Zero-range trimers of two identical ¹³³Cs bosons and one ⁷Li atom

Two identical ¹³³Cs bosons and one ⁷Li atom are at rest in the continuum, with orbital angular momentum L = 0. Units are such that ħ²/2m = 1/19 and 1. The ¹³³Cs–⁷Li pairs alone have zero-range s-wave forces, which act only while the third particle's wave number q is below Λ = 1. The scattering length is a = −20, −100, −1000, ∞, 1000, 200 or 10. Enclose the trimers' energies E = −B.

Bounds and ranges are rounded outwards (lower ends down, upper ends up), with λ rounded up. Percentage excesses and successive ratios come from the printed bounds.

Counting levels. Below the dimer threshold, the number of levels under −B equals the number of eigenvalues above 1 of the Skorniakov–Ter-Martirosian kernel K(q, q′) on 0 < q < Λ (Birman–Schwinger). With k = ħ²/2m, a pair ij and its spectator l have kinetic energy κp² + νq², where κ = kᵢ + kⱼ and ν = kₗ + kᵢkⱼ/κ, and d(q) is the pair's inverse scattering amplitude. Passing a particle k from a pair κ to a pair κ′ contributes w/(π sin φ) times the Legendre function Q₀(z) = artanh(1/z), where sin φ = k/√(κκ′) and w counts the exchanges:
¹³³Cs–⁷Li has κ = 20/19 and ν ≈ 0.1026, so d(q) = √(0.09750q² + (19/20)B) − 1/a;
w = 1 and sin φ ≈ 0.9500 give K ≈ 0.3351 Q₀[((20/19)q² + (20/19)q′² + B)/(2qq′)]/√(d(q) d(q′)).
These decimals are rounded, and everything is calculated from the unrounded κ, ν and sin φ.

Scale invariance. At B = 1/a = 0 and without the cut-off, K multiplies q^(is − 1/2) by 2w sinh(φs)/[s sin 2φ cosh(πs/2)]. At s = 0 and φ ≈ 1.2532 this becomes 2wφ/sin 2φ, which is at most λ = 4.225. It falls to 1 at s₀ ∈ [1.84981, 1.84982], so when every a is infinite there is an Efimov tower, with energy ratios tending to exp(2π/s₀) ≈ 29.86. Since Q₀ is positive and falls as B grows, Schur's test rules out levels below −B if d(q) ≥ λq√(ν/κ) for all q < Λ. Take a = −100. The worst q is Λ, so B ≤ κ(λΛ√(ν/κ) + 1/a)² − νΛ² ≤ 1.71.

Sharper tests. A trace of K² or K⁴ below 1 also excludes levels. For two-sided bounds, K is interpolated at n Gauss points on each of about 8 panels (more at shallower depths). Analyticity bounds the error in the Hilbert–Schmidt norm by a δ ∝ 3⁻ⁿ, and no eigenvalue moves by more. For the lowest level:
test | B ≥ | B ≤ | its excess over the best lower bound | time
Schur's test | – | 1.71 | 3368% | <0.01 s
tr K² < 1 | – | 0.051652 | 4.8% | 0.06 s
tr K⁴ < 1 | – | 0.049358 | 0.10% | 0.07 s
n = 7, δ ≈ 0.076 | 0.031 | 0.062 | 26% | 0.1 s
n = 10, δ ≈ 0.0028 | 0.0488 | 0.0498 | 1.0% | 0.09 s
n = 14, δ ≈ 3.5×10⁻⁵ | 0.049302 | 0.049313 | 0.011% | 0.1 s
n = 19, δ ≈ 1.4×10⁻⁷ | 0.04930773 | 0.04930785 | 0.00024% | 0.2 s
At that level K's largest eigenvalues in size are about 1.000, 0.199, 0.056, 0.018 and 0.006; all but the 1 are slack in the traces. As the depth below threshold shrinks, the three highest eigenvalues rise (uncertified; the trace runs over all, unrounded):
depth | first | second | third | tr K²
5 | 0.0165 | 6.4×10⁻⁵ | 3.8×10⁻⁷ | 0.0002713
0.5 | 0.2178 | 0.0129 | 0.00115 | 0.04759
0.05 | 0.9939 | 0.1966 | 0.0551 | 1.030
0.005 | 1.911 | 0.6379 | 0.2639 | 4.149
0.0005 | 2.431 | 1.069 | 0.5257 | 7.461
5×10⁻⁶ | 2.655 | 1.388 | 0.7899 | 10.05
5×10⁻⁸ | 2.661 | 1.402 | 0.8077 | 10.21

The spectrum, with n = 19 (14 for the last column) and up to five levels. Depths are measured from the threshold.
a | threshold B | depths of the levels | any other is shallower than
−20 | 0 | [0.03494, 0.03495] | 1×10⁻¹²
−100 | 0 | [0.04930, 0.04931]; [0.0007690, 0.0007691] | 1×10⁻¹²
−1000 | 0 | [0.05280, 0.05281]; [0.001365, 0.001366]; [3.442×10⁻⁵, 3.443×10⁻⁵] | 1×10⁻¹²
∞ | 0 | [0.053204, 0.053205]; [0.0014402, 0.0014403]; [4.7901×10⁻⁵, 4.7904×10⁻⁵]; [1.6036×10⁻⁶, 1.6038×10⁻⁶]; [5.3696×10⁻⁸, 5.3702×10⁻⁸] | –
1000 | 1.053×10⁻⁶ | [0.05360, 0.05361]; [0.001515, 0.001516]; [6.211×10⁻⁵, 6.212×10⁻⁵]; [4.104×10⁻⁶, 4.105×10⁻⁶]; [3.880×10⁻⁷, 3.881×10⁻⁷] | –
200 | 2.632×10⁻⁵ | [0.05517, 0.05518]; [0.001809, 0.001810]; [0.0001154, 0.0001155]; [1.095×10⁻⁵, 1.096×10⁻⁵]; [1.170×10⁻⁷, 1.172×10⁻⁷] | –
10 | 0.01053 | [0.08858, 0.08859]; [0.006360, 0.006361]; [0.0001774, 0.0001775] | 1×10⁻⁶
At a = ∞ successive ratios lie in [36.93, 36.95], [30.06, 30.07], [29.86, 29.88] and [29.86, 29.87], against the limit of about 29.86. At a = −20, −100 and −1000 the trimer is Borromean, as no pair binds.